Frustrating spins 1 on a 7-site fragment of the face-centred cubic lattice

All 7 sites have spin s = 1. H = Σ J Sᵢ·Sⱼ over 12 bonds:
J = 1 on 1–3, 1–4, 2–4, 2–6, 3–5, 5–6
J = −1 on 3–7, 4–7, 6–7
J = x on 3–4, 3–6, 4–6
As x rises from 0, bound the first point x* at which the ground state's total spin changes.

Bounds are rounded outwards (lower ones down, upper ones up), and the intercepts and slopes of the states' lines are rounded up. Percentages come from the printed bounds.

Write H = A + xB. For x ≤ 0, Lieb–Mattis applies to the sublattices {1,2,5} and {3,4,6,7}, of spins 3×1 = 3 and 4×1 = 4, so S = 1. Let E be the lowest energy with S = 1, and F that of the other 7 sectors. Certified diagonalization (<0.1 s) gives, at x = 0:
S | multiplets | energy ≥ | slope ⟨B⟩ ≤
0 | 36 | −7.923 | −0.213
1 | 91 | −11.052 | 2.736
2 | 105 | −10.118 | 2.747
3 | 84 | −8.653 | 2.774
4 | 49 | −6.607 | 2.845
The 3 sectors left out have energy ≥ −3.981.

Split B into solvable pieces, with S(…) summing spins:
  0.5 S(3,4,6)² ≥ 0
Subtract the squares' s(s+1) terms, 1.5×2 = 3. So B ≥ −3. By Weyl, F ≥ −10.118 − 3x while E's state at x = 0 gives E ≤ −11.051 + 2.736x, so x* ≥ 0.933/5.736 ≥ 0.162.

E and F are concave, so they lie above their chords and below their states' lines ⟨A⟩ + x⟨B⟩. The spin holds while one of E's lines is under F's chords, and has changed once one of F's lines is under E's chords. A coarse scan first finds the spin changed at x = 1.5, so start there.
x = 1.5: E ≥ −8.369 with line −6.516 − 1.234x, and F ≥ −8.607 (S = 0) with line −7.19 − 0.944x.
  −11.051 + 2.736x minus F's chord is −0.933 at 0 and 1.66 at 1.5, so x* ≥ 1.5×0.933/2.593 ≥ 0.53.
  −7.19 − 0.944x minus E's chord is 3.862 at 0 and −0.237 at 1.5, so x* ≤ 1.5×3.862/4.099 ≤ 1.42.
x = 1: E ≥ −8.614 with line −10.424 + 1.811x, and F ≥ −8.256 (S = 0) with line −7.739 − 0.516x.
  [0, 1] is safe: at worst, where two of E's lines meet at 0.627/0.925, −9.196 < −8.856.
  −10.424 + 1.811x minus F's chord is −0.357 at 1 and 0.8995 at 1.5, so x* ≥ 1 + 0.5×0.357/1.2565 ≥ 1.14.
  −7.19 − 0.944x minus E's chord is 0.48 at 1 and −0.237 at 1.5, so x* ≤ 1 + 0.5×0.48/0.717 ≤ 1.34.
x = 1.2: E ≥ −8.323 with line −9.502 + 0.983x, and F ≥ −8.372 (S = 0) with line −7.593 − 0.648x.
  −9.502 + 0.983x minus F's chord is −0.263 at 1 and 0.0496 at 1.2, so x* ≥ 1 + 0.2×0.263/0.3126 ≥ 1.1682.
  −7.593 − 0.648x minus E's chord is 0.373 at 1 and −0.0476 at 1.2, so x* ≤ 1 + 0.2×0.373/0.4206 ≤ 1.1774.
x = 1.175: E ≥ −8.3494 with line −9.6742 + 1.1276x, and F ≥ −8.3552 (S = 0) with line −7.6156 − 0.6294x.
  −9.6742 + 1.1276x minus F's chord is −0.2906 at 1 and 0.00593 at 1.175, so x* ≥ 1 + 0.175×0.2906/0.29653 ≥ 1.1715.
  −7.6156 − 0.6294x minus E's chord is 0.369 at 1 and −0.005745 at 1.175, so x* ≤ 1 + 0.175×0.369/0.374745 ≤ 1.1724.

So 1.1715 ≤ x* ≤ 1.1724. The width is 0.077% of the lower end, and Weyl's bound reached 14% of that end. To first order in x, S = 0 would cross at (−7.923 + 11.052)/(2.736 + 0.213) ≈ 1.06. Classical spins start to cant near 0.833. Further diagonalization finds a ground state with S = 0 at x = 1.18 and 1.5; S = 1 at x = 2, 3, 5 and 10.